Onsager's lower bound for U²⁺

The uranium ion U²⁺ has 90 electrons and a fixed nucleus, with H = Σᵢ(−½∇ᵢ² − 92/rᵢ) + W (continuum, nonrelativistic, atomic units), where W sums 1/rᵢⱼ over 4005 pairs. Bound its lowest energy E by replacing W with a one-electron potential.

Bounds are rounded outwards (lower ones down, upper ones up). Gaps and percentages come from the printed numbers.

The Hartree–Fock determinant [Rn] 5f⁴ ⁵I gives E ≤ −25663. Its repulsion, 9539, is a spherical Hartree energy of 9970 less X = 431 for exchange and self-interaction. Dropping W leaves hydrogenic shells with 2, 8, 18, 32 and 30 electrons, so E ≥ −92²(2/2 + 8/8 + 18/18 + 32/32 + 30/50) ≥ −38935.

Smear each electron into a unit cloud ∝ exp(−|x − xᵢ|²/s²). By Newton's theorem two clouds repel by at most 1/rᵢⱼ, and the 90 clouds minus any screening charge σ have positive Coulomb energy, a square that we drop. If σ is a sum of Gaussians with charges q and radii a,

W ≥ Σᵢu(rᵢ) − D,  u(r) = Σq erf(r/√(a² + s²))/r − 1/(√(2π)s),  D = ΣΣqq′/√(π(a² + a′²)).

The electrons are now independent, so E is at least the sum of the 90 lowest levels of −½∇² − 92/r + u, less D. One Gaussian, with q = 68.4, a = 0.22 and s = 0.059, makes u = 68.4 erf(r/√0.051881)/r − 1/(0.059√(2π)) and D = 68.4²/(0.22√(2π)) ≤ 8483.98. Sturm counts bound the levels from below, per electron: 1s² −3900.69, 2s² −736.34, 2p⁶ −733.42, 3s² −185.35, 3p⁶ −180.04, 3d¹⁰ −168.74, 4s² −54.94, 4p⁶ −50.65, 4d¹⁰ −41.51, 5s² −30.05, 5p⁶ −28.38, 4f¹⁴ −27.01, 5d¹⁰ −25.08, 6s² −20.68, 5f¹⁰ −19.98, so E ≥ −18742.28 − 8483.98 ≥ −27227.

Mean radii run from 0.016 to 1.9, so let each electron take, at each r, the allowed s that makes u largest. Each row refits the parameters (the first four rows start from the later ones), and its gap is measured from −25663.

Gaussians in σ | total charge | allowed widths | E ≥ | gap | gap/X | seconds
1 | 68.4 | 0.059 | −27227 | 1564 | 3.63 | 0.9
5 | 89.9 | 0.045 | −26608 | 945 | 2.19 | 1
5 | 89.8 | 0.026, 0.097 | −26267 | 604 | 1.40 | 1
6 | 89.7 | 0.021, 0.055, 0.17 | −26180 | 517 | 1.20 | 2
1 | 66.2 | all | −26941 | 1278 | 2.97 | 0.6
2 | 79.4 | all | −26207 | 544 | 1.26 | 1
3 | 86.4 | all | −26106 | 443 | 1.03 | 2
4 | 88.6 | all | −26085 | 422 | 0.979 | 3
5 | 88.8 | all | −26083 | 420 | 0.974 | 4
6 | 89.7 | all | −26082 | 419 | 0.972 | 3

Of the first row's gap, more Gaussians alone remove 40%, free widths alone 18%, and both 73%.

With the single width 0.045, (q, a) = (5.1, 0.052), (14.9, 0.1), (33.1, 0.26), (24.2, 0.65), (12.6, 1.7) gives D ≤ 9392.97 and, per electron, the lower bounds 1s² −3815.77, 2s² −679.72, 2p⁶ −669.36, 3s² −174.05, 3p⁶ −165.37, 3d¹⁰ −145.64, 4s² −49.29, 4p⁶ −44.87, 4d¹⁰ −35.72, 4f¹⁴ −22.35, 5s² −17.54, 5p⁶ −15.81, 5d¹⁰ −12.62, 6s² −10.33, 6p⁶ −9.85, 7s² −9.23, 6d² −9.20, so E ≥ −17214.52 − 9392.97 ≥ −26608.

The last row's (q, a) = (1.5, 0.015), (4.9, 0.041), (14, 0.1), (32.7, 0.26), (23.6, 0.64), (13, 1.4) gives D ≤ 9882.84 (the unrounded sum of self-energies near 59.8, 234, 782, 1641, 347, 48.2 and cross terms near 190, 234, 213, 62.4, 15.7, 716, 687, 203, 51.3, 1854, 576, 146, 1261, 337, 225). At a few radii, with one term for each Gaussian and the smeared electron's self-energy last, adding the terms as rounded:

r | best s | u(r) | screened charge 92 − ru
0.01 | 0.011 | 83 + 128 + 157 + 142 + 42 + 10 − 36 = 526 | 86.7
0.03 | 0.017 | 47 + 108 + 151 + 141 + 42 + 10 − 23 = 476 | 77.7
0.1 | 0.036 | 15.0 + 48.5 + 114.3 + 134.1 + 41.2 + 10.5 − 11.1 = 352.5 | 56.8
0.3 | 0.084 | 5.0 + 16.3 + 46.6 + 95.9 + 38.5 + 10.3 − 4.7 = 207.9 | 29.6
1 | 0.30 | 1.50 + 4.90 + 14.00 + 32.69 + 22.53 + 8.80 − 1.33 = 83.09 | 8.9
3 | 1.1 | 0.50 + 1.63 + 4.67 + 10.90 + 7.86 + 4.26 − 0.36 = 29.46 | 3.6

Its lowest levels, beside those of the bare nucleus:

subshell | electrons | −92²/2n² | level ≥ | running sum
1s | 2 | −4232 | −3723.00 | −7446.00
2s | 2 | −1058 | −651.59 | −8749.18
2p | 6 | −1058 | −632.41 | −12543.64
3s | 2 | −470 | −166.43 | −12876.50
3p | 6 | −470 | −156.64 | −13816.34
3d | 10 | −470 | −137.84 | −15194.74
4s | 2 | −265 | −43.24 | −15281.22
4p | 6 | −265 | −38.61 | −15512.88
4d | 10 | −265 | −29.84 | −15811.28
4f | 14 | −265 | −17.59 | −16057.54
5s | 2 | −169 | −10.18 | −16077.90
5p | 6 | −169 | −8.35 | −16128.00
5d | 10 | −169 | −5.09 | −16178.90
6s | 2 | −118 | −2.18 | −16183.26
6p | 6 | −118 | −1.64 | −16193.10
5f | 4 | −169 | −1.34 | −16198.46

So E ≥ −16198.46 − 9882.84 ≥ −26082, and the gap of 419 is 1.6% of the upper bound's size and 4.4% of the repulsion. Deleting each Gaussian in turn, without refitting, costs 66, 343, 1302, 2564, 516 and 64.

Evaluating each step in the determinant splits the gap (uncertified):

source | first row | last row
smearing | 627 | 181
square: clouds about their spherical mean | 348 | 232
square: that mean minus σ | 466 | 1
the rest: orbital relaxation, mesh and rounding | 123 | 5

The hole energy, u minus the potential of σ, stands in for exchange. Per electron:

orbital | ⟨r⟩ | s there | exchange | hole energy | ratio
1s | 0.016 | 0.013 | −32.4 | −49.4 | 1.5
2s | 0.069 | 0.028 | −13.6 | −23.5 | 1.7
2p | 0.058 | 0.025 | −13.5 | −26.1 | 1.9
3s | 0.17 | 0.054 | −6.99 | −12.7 | 1.8
3p | 0.16 | 0.051 | −6.86 | −13.3 | 1.9
3d | 0.14 | 0.046 | −6.72 | −14.1 | 2.1
4s | 0.36 | 0.099 | −3.79 | −6.87 | 1.8
4p | 0.36 | 0.099 | −3.64 | −6.96 | 1.9
4d | 0.36 | 0.099 | −3.37 | −6.96 | 2.1
4f | 0.35 | 0.097 | −2.94 | −6.82 | 2.3
5s | 0.76 | 0.22 | −1.69 | −3.26 | 1.9
5p | 0.79 | 0.23 | −1.54 | −3.14 | 2.0
5d | 0.89 | 0.27 | −1.21 | −2.79 | 2.3
5f | 1.3 | 0.41 | −0.771 | −1.86 | 2.4
6s | 1.7 | 0.57 | −0.568 | −1.23 | 2.2
6p | 1.9 | 0.65 | −0.445 | −1.07 | 2.4

Summed over the determinant's electrons, hole energies overshoot exchange by 34, 95, 124, 116, 33 and 5.1 in shells n = 1, 2, 3, 4, 5 and 6. The gap is 437 times the 5f orbital's binding energy, 0.958, far too coarse for ionization energies.